Power iteration with two-sided bounds for a lattice exciton on a square antiprism

The bonds ⟨ij⟩ are 1–2, 1–3, 1–7, 1–8, 2–3, 2–4, 2–8, 3–4, 3–5, 4–5, 4–6, 5–6, 5–7, 6–7, 6–8, 7–8. An electron hops with amplitude −t and a hole with −t′. They have energy U on the same site and V on bonded sites. Enclose the lowest eigenvalue E₀ for
  (a) t = 2; t′ = 1; U = −12; V = 0
  (b) t = 1; t′ = 2; U = −6; V = 0
  (c) t = 1; t′ = 1; U = −8; V = −1
  (d) t = 1; t′ = 1 on 1–2, 1–8, 2–3, 3–4, 4–5, 5–6, 6–7, 7–8 and 4 elsewhere; U = −8; V = −1

Bounds are rounded outwards (lower ones down, upper ones up). Percentages come from the rounded numbers as printed.

(a) Let ψ depend on the particles' sites, in the order named. No off-diagonal element is positive, so by Perron–Frobenius some ground state is nonnegative and has every symmetry. Up to the site permutations (1 2 3 4 5 6 7 8) and (1 3)(4 8)(5 7), the amplitudes (with their weights) are ψ₁ on [1,1] (8), ψ₂ on [1,2] (16), ψ₃ on [1,3] (16), ψ₄ on [1,4] (16), ψ₅ on [1,5] (8). The weight w counts the configurations that share an amplitude. H is symmetric for the squared norm Σ wψ², and ⟨H⟩ = Σ wψ(Hψ)/Σ wψ². On the amplitudes, H acts as
  (Hψ)₁ = −12ψ₁ − 6ψ₂ − 6ψ₃
  (Hψ)₂ = −3ψ₁ − 3ψ₂ − 3ψ₃ − 3ψ₄
  (Hψ)₃ = −3ψ₁ − 3ψ₂ − 3ψ₄ − 3ψ₅
  (Hψ)₄ = −3ψ₂ − 3ψ₃ − 3ψ₄ − 3ψ₅
  (Hψ)₅ = −6ψ₃ − 6ψ₄

For any positive ψ, E₀ lies between the least and the greatest ratio Hψ/ψ (Collatz–Wielandt), taken entry by entry. A well-chosen constant minus H amplifies the ground state. Apply −3 − H repeatedly, removing common factors. Each row gives valid bounds, rounded outwards, with the first entry that sets each, and the best are kept:
ψ | Hψ | least ratio | greatest ratio
(1, 1, 1, 1, 1) | (−24, −12, −12, −12, −12) | −24.0000 (ψ₁) | −12.0000 (ψ₂)
(7, 3, 3, 3, 3) | (−120, −48, −48, −36, −36) | −17.1429 (ψ₁) | −12.0000 (ψ₄)
(33, 13, 13, 9, 9) | (−552, −204, −192, −132, −132) | −16.7273 (ψ₁) | −14.6666 (ψ₄)
(151, 55, 51, 35, 35) | (−2448, −876, −828, −528, −516) | −16.2353 (ψ₃) | −14.7428 (ψ₅)
(665, 237, 225, 141, 137) | (−10752, −3804, −3540, −2220, −2196) | −16.1685 (ψ₁) | −15.7333 (ψ₃)
The last ψ has ⟨H⟩ = −91784544/5714752 ≤ −16.0609.

Hence −16.1685 ≤ E₀ ≤ −16.0609, a gap of 2.6% of the trial energy's depth below the best unsymmetrized configuration (at −12). Numerically (uncertified) E₀ ≈ −16.0636, so the lower bound has 97% of the slack.

(b) Now
  (Hψ)₁ = −6ψ₁ − 6ψ₂ − 6ψ₃
  (Hψ)₂ = −3ψ₁ − 3ψ₂ − 3ψ₃ − 3ψ₄
  (Hψ)₃ = −3ψ₁ − 3ψ₂ − 3ψ₄ − 3ψ₅
  (Hψ)₄ = −3ψ₂ − 3ψ₃ − 3ψ₄ − 3ψ₅
  (Hψ)₅ = −6ψ₃ − 6ψ₄

Apply −1 − H repeatedly:
ψ | Hψ | least ratio | greatest ratio
(1, 1, 1, 1, 1) | (−18, −12, −12, −12, −12) | −18.0000 (ψ₁) | −12.0000 (ψ₂)
(17, 11, 11, 11, 11) | (−234, −150, −150, −132, −132) | −13.7648 (ψ₁) | −12.0000 (ψ₄)
(217, 139, 139, 121, 121) | (−2970, −1848, −1794, −1560, −1560) | −13.6867 (ψ₁) | −12.8925 (ψ₄)
The last ψ has ⟨H⟩ = −17785968/1346368 ≤ −13.2103.

Hence −13.6867 ≤ E₀ ≤ −13.2103, a gap of 6.6% of the trial energy's depth below the best unsymmetrized configuration (at −6). Numerically E₀ ≈ −13.2247, so the lower bound has 97% of the slack.

(c) Now
  (Hψ)₁ = −8ψ₁ − 4ψ₂ − 4ψ₃
  (Hψ)₂ = −2ψ₁ − 3ψ₂ − 2ψ₃ − 2ψ₄
  (Hψ)₃ = −2ψ₁ − 2ψ₂ − ψ₃ − 2ψ₄ − 2ψ₅
  (Hψ)₄ = −2ψ₂ − 2ψ₃ − 2ψ₄ − 2ψ₅
  (Hψ)₅ = −4ψ₃ − 4ψ₄

Apply −3 − H repeatedly:
ψ | Hψ | least ratio | greatest ratio
(1, 1, 1, 1, 1) | (−16, −9, −9, −8, −8) | −16.0000 (ψ₁) | −8.0000 (ψ₄)
(13, 6, 6, 5, 5) | (−152, −66, −64, −44, −44) | −11.6924 (ψ₁) | −8.8000 (ψ₄)
(113, 48, 46, 29, 29) | (−1280, −520, −484, −304, −300) | −11.3275 (ψ₁) | −10.3448 (ψ₅)
(941, 376, 346, 217, 213) | (−10416, −4136, −3840, −2304, −2252) | −11.0983 (ψ₃) | −10.5727 (ψ₅)
The last ψ has ⟨H⟩ = −136388960/12377696 ≤ −11.0189.

Hence −11.0983 ≤ E₀ ≤ −11.0189, a gap of 2.6% of the trial energy's depth below the best unsymmetrized configuration (at −8). Numerically E₀ ≈ −11.0216, so the lower bound has 97% of the slack.

(d) Now
  (Hψ)₁ = −8ψ₁ − 4ψ₂ − 10ψ₃
  (Hψ)₂ = −2ψ₁ − 6ψ₂ − 2ψ₃ − 5ψ₄
  (Hψ)₃ = −5ψ₁ − 2ψ₂ − ψ₃ − 2ψ₄ − 5ψ₅
  (Hψ)₄ = −5ψ₂ − 2ψ₃ − 5ψ₄ − 2ψ₅
  (Hψ)₅ = −10ψ₃ − 4ψ₄

Apply −H repeatedly:
ψ | Hψ | least ratio | greatest ratio
(1, 1, 1, 1, 1) | (−22, −15, −15, −14, −14) | −22.0000 (ψ₁) | −14.0000 (ψ₄)
(22, 15, 15, 14, 14) | (−386, −234, −253, −203, −206) | −17.5455 (ψ₁) | −14.5000 (ψ₄)
(386, 234, 253, 203, 206) | (−6554, −3697, −4087, −3103, −3342) | −16.9793 (ψ₁) | −15.2857 (ψ₄)
The last ψ has ⟨H⟩ = −66210656/4091040 ≤ −16.1843.

Hence −16.9793 ≤ E₀ ≤ −16.1843, a gap of 9.7% of the trial energy's depth below the best unsymmetrized configuration (at −8). Numerically E₀ ≈ −16.2256, so the lower bound has 95% of the slack.